Ten quantum particles joined as a tree with four leaves: bounds from springs

Ten distinguishable particles of mass 1 move in the one-dimensional continuum at zero total momentum. They are bonded along 1–2, 1–3, 2–6, 3–4, 4–5, 6–7, 6–9, 6–10, 7–8, and H = Σpᵢ²/2mᵢ + Σ_bonds v(r), with ħ = 1. Bound the ground-state energy E for v = ln r and v = r⁴.

Bounds are rounded outwards (lower ones down, upper ones up), and the constants in their formulas in the safe direction. Percentages come from the printed numbers.

If the kinetic energy is at least Σap², with each p conjugate to its bond, then E is at least the sum of the lowest levels e(a) of ap² + v. The naive split divides each particle's 1/2m equally among its bonds. Any springs kr²/2 on the bonds give a split that wastes nothing: if their ground state has ⟨r²⟩ = (1/2)D on a bond, then a = kD²/2 and p = Σₗ⟨rₗ·r⟩pₗ/⟨r²⟩ (optimized Hall–Post). In the tables D, a and e are rounded down in turn, and sums count each bond of a row. For k = 1 the normal modes' z = ω² solve (z − 1)(z⁸ − 17z⁷ + 116z⁶ − 410z⁵ + 806z⁴ − 878z³ + 498z² − 128z + 10) = 0, and are 0.132, 0.501, 0.737, 1, 1.64, 2.39, 2.79, 3.64, 5.17, so Σω = ΣD ≈ 11.61.
bonds | naive a | D | a
1–2 | 1/4 + 1/4 = 1/2 | 1.27175 | 0.80867
1–3 | 1/4 + 1/4 = 1/2 | 1.28087 | 0.82031
2–6 | 1/4 + 1/8 = 3/8 | 1.21266 | 0.73527
3–4 | 1/4 + 1/4 = 1/2 | 1.29317 | 0.83614
4–5 | 1/4 + 1/2 = 3/4 | 1.35807 | 0.92217
6–7 | 1/8 + 1/4 = 3/8 | 1.23041 | 0.75695
6–9, 6–10 | 1/8 + 1/2 = 5/8 | 1.30347 | 0.84951
7–8 | 1/4 + 1/2 = 3/4 | 1.35354 | 0.91603

For v = ln r, scaling gives e(a) ≥ −0.529838 + (ln a)/2. The best springs obey k ∝ 1/D, solved by iteration (0.1 s) and rounded.
bond | naive e | e at k = 1 | tuned k | D | a | e
1–2 | −0.8765 | −0.6361 | 0.93 | 1.3167 | 0.8061 | −0.6377
1–3 | −0.8765 | −0.6289 | 0.91 | 1.3424 | 0.8199 | −0.6292
2–6 | −1.0203 | −0.6836 | 1 | 1.2214 | 0.7459 | −0.6765
3–4 | −0.8765 | −0.6194 | 0.89 | 1.3724 | 0.8381 | −0.6182
4–5 | −0.6737 | −0.5704 | 0.81 | 1.5053 | 0.9177 | −0.5728
6–7 | −1.0203 | −0.6691 | 0.97 | 1.2574 | 0.7668 | −0.6627
6–9 (×2) | −0.7649 | −0.6114 | 0.88 | 1.3854 | 0.8445 | −0.6144
7–8 | −0.6737 | −0.5737 | 0.82 | 1.4880 | 0.9077 | −0.5783
Summing over bonds gives E ≥ −7.5473 (naive), −5.6040 (k = 1) and −5.6042 (tuned k). Parabolas α + 2.68 kr²/2 that touch v lie above it, so envelope theory gives Σα + (1/2)Σω ≤ −8.4468 + 5.4935 × √2.68, and E ≤ 0.5465. A Gaussian with variances sD has ⟨H⟩ ≤ 1.3734/s + 4.5 ln s − 4.3296, so E ≤ −5.1701 at s = 0.305. Write it as exp(−ρ²/4s). Any function of this hyperradius ρ sees at most −0.61040∇² + 9 ln ρ − 13.698 in 9 dimensions, the operator that reproduces those terms, so E ≤ −5.2496. On a tree, a product of two-body ground states has no cross terms, so E ≤ 9 e(1) ≤ −4.7685, as e(1) ≤ −0.529837.
Thus −5.6040 ≤ E ≤ −5.2496. Relative to ⟨T⟩ = 4.5, the three splits fall short by 51%, 7.9% and 7.9%, and the envelope misses by 129%. After rounding, tuning the springs gains nothing.

For v = r⁴, scaling gives e(a) ≥ 1.06036 a^(2/3). The best springs obey k ∝ D, solved by iteration (0.1 s) and rounded.
bond | naive e | e at k = 1 | tuned k | D | a | e
1–2 | 0.6679 | 0.92038 | 0.96 | 1.29976 | 0.81090 | 0.92207
1–3 | 0.6679 | 0.92919 | 0.96 | 1.30704 | 0.82000 | 0.92895
2–6 | 0.5514 | 0.86380 | 0.92 | 1.25990 | 0.73018 | 0.85981
3–4 | 0.6679 | 0.94110 | 0.97 | 1.31259 | 0.83560 | 0.94070
4–5 | 0.8753 | 1.00460 | 1 | 1.35910 | 0.92357 | 1.00561
6–7 | 0.5514 | 0.88070 | 0.93 | 1.27212 | 0.75250 | 0.87725
6–9 (×2) | 0.7751 | 0.95111 | 0.97 | 1.32503 | 0.85151 | 0.95260
7–8 | 0.8753 | 1.00013 | 1 | 1.35606 | 0.91944 | 1.00261
Summing over bonds gives E ≥ 6.4073 (naive), 8.44212 (k = 1) and 8.44220 (tuned k). Parabolas α + 1.95 kr²/2 that touch v lie below it, so envelope theory gives Σα + (1/2)Σω ≥ −1.9909 + 5.7018 × √1.95, and E ≥ 5.9712. A Gaussian with variances sD has ⟨H⟩ ≤ 1.4255/s + 46.572 s², so E ≤ 8.6124 at s = 0.248. Functions of its hyperradius see at most −0.63356∇² + 0.47043 ρ⁴ in 9 dimensions, so E ≤ 8.5617. On a tree, a product of two-body ground states has no cross terms, so E ≤ 9 e(1) ≤ 9.5434, as e(1) ≤ 1.06037.
Thus 8.44220 ≤ E ≤ 8.5617. Relative to the best upper bound, the three splits fall short by 25%, 1.4% and 1.4%, and the envelope misses by 30%. Tuning the springs closes under 1% of the gap left at k = 1.